A particle in a convex octagon

The vertices are A(0, 0), B(4, 0), C(5, 1), D(5, 2), E(4, 4), F(3, 5), G(1, 4) and H(0, 2). Bound the lowest eigenvalue λ of the continuum −∇² with hard walls.

Bounds are rounded outwards (lower ones down, upper ones up), and mean energies are rounded up. Gaps and errors come from the printed bounds.

Each side has a linear function d that vanishes on it, and a point's distance from it is d/|∇d|.

side | function | length | value at (5/2, 2) | length/distance
AB | d₁ = y | 4 | 2 | 2
BC | d₂ = y + 4 − x | √2 | 7/2 | 4/7
CD | d₃ = 5 − x | 1 | 5/2 | 2/5
DE | d₄ = 12 − 2x − y | √5 | 5 | 1
EF | d₅ = 8 − x − y | √2 | 7/2 | 4/7
FG | d₆ = x + 7 − 2y | √5 | 11/2 | 10/11
GH | d₇ = 2x + 2 − y | √5 | 5 | 1
HA | d₈ = x | 2 | 5/2 | 4/5

The area is S = 19, the perimeter P = 16.537, and the last column adds up to Q = 7.2519. As 2d₁ + d₄ + d₇ = 14, the inradius is R ≤ 14/(2 + √5 + √5) ≤ 2.164. With j = 2.4048255… the first zero of J₀, the classical inequalities for convex regions give:

name | inequality | bound
Hersch | λ ≥ (π/2R)² | 0.5268
Makai | λ ≥ (πP/4S)² | 0.4672
Faber–Krahn | λ ≥ πj²/S | 0.9562
Pólya–Szegő | λ ≤ j²Q/2S | 1.104
Pólya | λ ≤ (πP/2S)² | 1.870

Next, |∇ψ|² = (∂yψ)² + (∂xψ)². The longest chords in these directions are 5×(0, 1) (between F and (3, 0)) and 5×(1, 0) (between H and D). On a chord t×v, the squared derivative along v costs at least π²/t², so λ ≥ π²(1/25 + 1/25) ≥ 0.7895.

Barta's bound is the infimum of −∇²φ/φ for a positive φ. With φ = d₁^0.9 d₂^0.1 d₃^0.7 d₄^0.2 d₅^0.6 d₆^0.8 d₇^0.1 d₈^0.9 that ratio is

0.09/d₁² + 0.18/d₂² + 0.21/d₃² + 0.8/d₄² + 0.48/d₅² + 0.8/d₆² + 0.45/d₇² + 0.09/d₈² − 0.18/(d₁d₂) + 0.36/(d₁d₄) + 1.08/(d₁d₅) + 2.88/(d₁d₆) + 0.18/(d₁d₇) − 0.14/(d₂d₃) − 0.04/(d₂d₄) + 0.48/(d₂d₆) + 0.06/(d₂d₇) + 0.18/(d₂d₈) − 0.56/(d₃d₄) − 0.84/(d₃d₅) + 1.12/(d₃d₆) + 0.28/(d₃d₇) + 1.26/(d₃d₈) − 0.72/(d₄d₅) + 0.12/(d₄d₇) + 0.72/(d₄d₈) − 0.96/(d₅d₆) + 0.12/(d₅d₇) + 1.08/(d₅d₈) − 0.64/(d₆d₇) − 1.44/(d₆d₈) − 0.36/(d₇d₈).

Exact Bernstein coefficients on 15 triangles show it to be at least 0.759. At (2.5, 2.5), where d = (2.5, 4, 2.5, 4.5, 3, 4.5, 4.5, 2.5), it is 0.7610. This bound is below Faber–Krahn's.

Crouzeix–Raviart elements prove λ₂ ≥ 2.42, so Temple's bound is mean − variance/(2.42 − mean). The trial states are d₁d₂d₃d₄d₅d₆d₇d₈ times a polynomial. The mean energy and variance below belong to the polynomial that is best for Temple, and Rayleigh's upper bound has its own.

degree | terms | mean | variance | Temple | Rayleigh | gap/Rayleigh | time
0 | 1 | 1.321 | 1.047 | 0.368 | 1.321 | 72% | 9 ms
1 | 3 | 1.2035 | 0.822 | 0.527 | 1.178 | 55% | 10 ms
2 | 6 | 1.197 | 0.742 | 0.590 | 1.089 | 46% | 10 ms
4 | 15 | 1.188 | 0.6435 | 0.665 | 1.041 | 36% | 20 ms
6 | 28 | 1.172 | 0.5545 | 0.727 | 1.025 | 29% | 40 ms
8 | 45 | 1.158 | 0.488 | 0.771 | 1.0189 | 24% | 60 ms

Lehmann–Goerisch with 1111 quintic finite-element functions gives 1.014682 ≤ λ ≤ 1.014684. Measured from the latter, Temple's error at degree 8 is about 58 times Rayleigh's. At E, with 161.6°, ψ grows as r^1.11, but these polynomials as r².